Casimir bounds for Ni₈ as a pair of 4-rings joined by one bond

All 8 sites are Ni²⁺ (s = 1). H = Σ J Sᵢ·Sⱼ over 9 bonds (model values, cm⁻¹):
J = 10 on 1–5
J = 8 on 1–2, 1–4, 2–3, 3–4, 5–6, 5–8, 6–7, 7–8
Bound E₀, the lowest of its 6561 energies, by splitting H into solvable pieces.

Bounds are rounded outwards (lower ones down, upper ones up). Gaps, the slack and its shares come from the printed numbers.

If H is a sum of pieces, E₀ is at least the sum of their lowest eigenvalues. S(A) sums the spins on the sites A, so S(A)² = Σ s(s+1) + 2Σ Sᵢ·Sⱼ. Two such spins of sizes a and b, coupled to c (written a ⊗ b → c), have S(A)·S(B) = [c(c+1) − a(a+1) − b(b+1)]/2. Images are under the 8 symmetries generated by (6 8), (2 4) and (1 5)(2 6)(3 7)(4 8).

Minimizing each bond, E₀ ≥ −8×8×1×(1 + 1) − 10×1×(1 + 1) = −148. That would need S₁·S(2,4,5) = −3×2 = −6, below its minimum −4.

A star is a site with some of its neighbours. A linear program shares the couplings among stars:
  5 S₁·S(2,4,5) ≥ −5×1×(3 + 1) = −20; likewise S₅·S(1,6,8)
  3 S₁·S(2,4) ≥ −3×1×(2 + 1) = −9; likewise S₅·S(6,8)
  8 S₃·S(2,4) ≥ −8×1×(2 + 1) = −24; likewise S₇·S(6,8)
Pairs in several pieces get their full J: 5 + 3 = 8 on 1–2; 2×5 = 10 on 1–5 (and pairs equivalent by symmetry). So E₀ ≥ −2×20 − 2×9 − 2×24 = −106. Bicliques such as S(1,3)·S(2,4) gain nothing.

Any state's mean energy bounds E₀ from above. A collinear state with 2, 4, 5, 7 down satisfies every bond and gives −10 − 8×8 = −74. In a coupled state Sᵢ acts as gᵢS(A) (projection theorem), with g = 1 at first. Joining A to B adds the energy K times the product S(A)·S(B), where K = Σ J gᵢgⱼ over the bonds between them:
  Align S(2,4) to 2: g = 1/2.
  Align S(6,8) to 2: g = 1/2.
  S(6,8) with S₇, 2 ⊗ 1 → 1: product (2 − 6 − 2)/2 = −3, K = 2×8×(1/2) = 8, energy −24; g scales by (6 − 3)/2 = 3/2 and −1/2.
  S₁ with S(6,7,8), 1 ⊗ 1 → 2: product (6 − 2 − 2)/2 = 1, K = 0, energy 0; g scales by 1/2 and 1/2.
  S(2,4) with S₃, 2 ⊗ 1 → 1: product (2 − 6 − 2)/2 = −3, K = 2×8×(1/2) = 8, energy −24; g scales by (6 − 3)/2 = 3/2 and −1/2.
  S(1,6,7,8) with S(2,3,4), 2 ⊗ 1 → 1: product (2 − 6 − 2)/2 = −3, K = 2×8×(1/2)×(3/4) = 6, energy −18; g scales by (6 − 3)/2 = 3/2 and −1/2.
  S(1,2,3,4,6,7,8) with S₅, 1 ⊗ 1 → 0: product (0 − 2 − 2)/2 = −2, K = 10×(3/4) + 2×8×(9/16) = 16.5, energy −33.
So E₀ ≤ −2×24 − 18 − 33 = −99, with S = 0.

method | certified E₀ | relative gap to −102.09
9 bonds | ≥ −148.00 | 45%
+ 14 stars | ≥ −106.00 | 3.8%
+ 2 bicliques | ≥ −106.00 | 3.8%
+ mixtures of S(A)², S(B)², S(A)·S(B) (<0.1 s) | ≥ −106.00 | 3.8%
SDP, ⟨O†O⟩ ≥ 0 for O linear in the spins (10 moments, <0.1 s) | ≥ −148.01 | 45%
SDP, O quadratic (109 moments, <0.1 s) | ≥ −102.32 | 0.23%
collinear | ≤ −74.00 | 28%
coupled | ≤ −99.00 | 3.0%
diagonalization (blocks ≤ 280, <0.1 s) | −102.10 to −102.09 | 0

Uncertified ⟨Sᵢ·Sⱼ⟩, averaged over images, in the ground state (coupled state in brackets): −1.362 (−1.125) on 1–2, −1.079 (−1.500) on 1–5, −1.492 (−1.500) on 2–3. The last split's slack, −102.09 + 106 = 3.91, divides among its pieces by how far their means in that state (from unrounded correlations) exceed their minima:
piece | mean | minimum | share with images
5 S₁·S(2,4,5) | −19.01 | −20 | 51%
3 S₁·S(2,4) | −8.17 | −9 | 42%
8 S₃·S(2,4) | −23.87 | −24 | 7%

Diagonalization finds S = 0 for the ground state. It puts other total spins, led by 1, above −97.47, so at least 4.62 cm⁻¹ higher.